A moment bootstrap for the Hubbard model on a two-dimensional net with triangles and two sites per cell at n = 1/2

Spin-½ electrons move on an infinite two-dimensional lattice with sites A and B in each cell. Each cell's bonds, with the far end's cell offset in brackets, are of two types:
  α: A–B, B–A(1,0), B–A(0,1), B–A(1,1)
  β: A–A(1,0)
Coordination numbers are 6 for A, and 4 for B.

  H = −Σ_bonds t T_ij + Σ_sites U d_i,

with T_ij = Σ_σ (c†_iσ c_jσ + h.c.), n_i = n_i↑ + n_i↓ and d_i = n_i↑ n_i↓. Here t = 1 and U = 10. There are n = 1/2 electrons per site, or 1 per cell, and e is the ground-state energy per site. Which families of operators raise the lower bound on e most?

Bounds on e are rounded outwards (lower ones down, upper ones up), and a tiny safety margin can shift even round values. Gaps and percentages come from the rounded bounds.

For any operators O_a, the matrix ⟨O_a† O_b⟩ is positive semidefinite. The expectation values (moments) of a ground state averaged over the symmetries of H obey this. So the least energy of all symmetric moments that do, and that have the given density, is a lower bound, which a sum of squares certifies. Sites are named by position, so B10 is site B of cell (1,0). The equations of motion
  [c↑(A11), H] = −[c↑(B00) + c↑(A01) + c↑(B01) + c↑(B10) + c↑(B11) + c↑(A21)] + 10 n↓(A11) c↑(A11),
  [c↑(B00), H] = −[c↑(A00) + c↑(A01) + c↑(A10) + c↑(A11)] + 10 n↓(B00) c↑(B00)
suggest which O to try.

Positive density matrices on single bonds, kept throughout, give e ≥ −2.5001. At that optimum the amplitudes g = ⟨c†_i↑ c_j↑⟩ around site A have Σg² = 6 × 0.250² ≈ 0.375, above Pauli's limit ⟨n↑⟩(1 − ⟨n↑⟩) = 0.250 × 0.750 ≈ 0.188. Operators are taken from windows: those of radius 0 to 2, counted in bonds, around the site B00 hold 1, 5 and 17 sites. Taking as O every c_i and c†_i in the largest window gives −1.7226. That optimum has Σg² = 4 × 0.167² + 2 × 0.193² ≈ 0.186. The site is empty, spin up, spin down or doubly occupied with probabilities 0.393, 0.3035, 0.3035 and 0, for which Cauchy–Schwarz allows 0.3035(√0.393 + √0)² ≈ 0.119, so no state has these moments. Adding b_iσ = (2n_i,−σ − 1)c_iσ gives −1.4803. With windows of radius 0, 1 and 2 this bound is −2.5001, −2.0370 and −1.4803.

Upper bounds come from trial states. Uncorrelated sites, filled at random so as to minimize just the on-site terms, have energy 0. A Hartree–Fock state in a doubled cell (local spins up to 0.25, hardly any net spin) gives e ≤ −1.0461. Separate strips holding 17/20 of the bonds, in matrix-product states of bond dimension 120, give e ≤ −1.1566. A gap is the distance from a lower bound to −1.1566, relative to the energy 1.1566 gained over the uncorrelated sites.

Each round now tries every remaining family and keeps the best. One-site operators fill the window of radius 2, and the others that of radius 1, which has 6 bonds. Here a pair i, j is a bond; l is two bonds from i; ñ_i = n_i − 1; S is the spin. Adjoints and all spin components are included. The 4-site ρ is the density matrix of the sites B00 A01 B01 A11. A ground state also has ⟨[H, O]⟩ = 0, which is tried for number-conserving O of low degree whose equation needs no new moments. Each entry is the rise of the rounded lower bound, in percent of the distance 0.3237 from −1.4803 to the upper bound, and 0 stands for anything under 0.05.
family | new moments at first | round 1 | round 2 | round 3 | round 4 | round 5 | round 6
{n_i, n_i², S_i, c†_i c_j} | 163 | 0.1 | 0 | 0.1 | 0.2 | 0 | 0
{c_i c_i, c_i c_j} | 53 | 0 | 0 | 0 | 0 | 0 | 0
ñ_i c_j | 99 | 2.3 | 1.2 | 1.0 | kept | kept | kept
S_i c_j | 106 | 8.3 | kept | kept | kept | kept | kept
c†_i c_j c_j | 102 | 0.9 | 0.5 | 0.4 | 0.4 | 0.3 | kept
{c†_i b_j, b†_i b_j} | 100 | 0.7 | 0 | 0 | 0 | 0 | 0
c†_i c_l | 15 | 0 | 0 | 0 | 0 | 0 | 0
ñ_i c_l | 60 | 0 | 0.1 | 0.1 | 1.5 | kept | kept
S_i c_l | 63 | 0.4 | 1.3 | kept | kept | kept | kept
4-site ρ | 283 | 0.4 | 0.4 | 0.3 | 0.3 | 0 | 0.1
⟨[H, O]⟩ = 0 | 0 | 0.5 | 0.4 | 0.4 | 0.2 | 0.2 | 0.6
Once ñ_i c_j is in, the gain from ñ_i c_l grows from 0.1% to 1.5%. Once S_i c_j is in, the gain from S_i c_l grows from 0.4% to 1.3%.

In the ladder each row adds to those above it. The last columns are some uncertified means at one optimum. Sums and limits use their unrounded values.
added | moments | largest matrix | seconds for this solve alone | lower bound | gap | d_i on A | T_ij on α | T_ij on β | S_i·S_j on α | S_i·S_j on β | Σg² | its Cauchy–Schwarz limit
bonds only | 22 | 4 | <0.1 | −2.5001 | 116% | 0.000 | 1.000 | 1.000 | 0.000 | 0.000 | 0.375 | 0.125
c_i | 41 | 17 | <0.1 | −1.7226 | 49% | 0.000 | 0.668 | 0.773 | −0.028 | −0.053 | 0.186 | 0.119
b_i | 84 | 34 | <0.1 | −1.4803 | 28% | 0.009 | 0.621 | 0.609 | −0.151 | −0.178 | 0.143 | 0.159
S_i c_j | 190 | 46 | 0.1 | −1.4534 | 26% | 0.014 | 0.626 | 0.609 | −0.048 | −0.069 | 0.144 | 0.167
S_i c_l | 249 | 54 | 0.1 | −1.4491 | 25% | 0.014 | 0.626 | 0.603 | −0.046 | −0.070 | 0.144 | 0.167
ñ_i c_j | 359 | 66 | 0.3 | −1.4458 | 25% | 0.015 | 0.627 | 0.601 | −0.044 | −0.071 | 0.143 | 0.168
ñ_i c_l | 404 | 74 | 0.4 | −1.4408 | 25% | 0.016 | 0.626 | 0.598 | −0.042 | −0.071 | 0.143 | 0.169
c†_i c_j c_j | 531 | 86 | 0.8 | −1.4397 | 24% | 0.016 | 0.626 | 0.598 | −0.042 | −0.072 | 0.143 | 0.169
⟨[H, O]⟩ = 0 | 531 | 86 | 0.8 | −1.4376 | 24% | 0.018 | 0.631 | 0.607 | −0.041 | −0.072 | 0.146 | 0.172
all the others at once | 1197 | 91 | 4 | −1.4372 | 24% | 0.018 | 0.631 | 0.607 | −0.041 | −0.072 | 0.145 | 0.172

From the bound −1.4376 after round 6, leaving out c_i costs 0.4101; b_i costs 0.1164; S_i c_j costs 0.0204; ñ_i c_j costs 0.0075; S_i c_l costs 0.0061; ñ_i c_l costs 0.0037; c†_i c_j c_j costs 0.0027; ⟨[H, O]⟩ = 0 costs 0.0021.

The gap 0.2806 of the best bound splits among the terms of H by the difference of their uncertified means:
term | coefficient per site | mean in the bound | in the best trial state | part of the gap
d_i on A | 5 | 0.01801 | 0.01856 | 0.003
d_i on B | 5 | 0.00748 | 0.00743 | −0.0003
T_ij on α bonds | −2 | 0.63058 | 0.51192 | 0.237
T_ij on β bonds | −0.5 | 0.60677 | 0.52564 | 0.041

Result: −1.4372 ≤ e ≤ −1.1566, a gap of 24%. The best mean-field energy found, −1.0461, is too high by 0.1105 to 0.3911.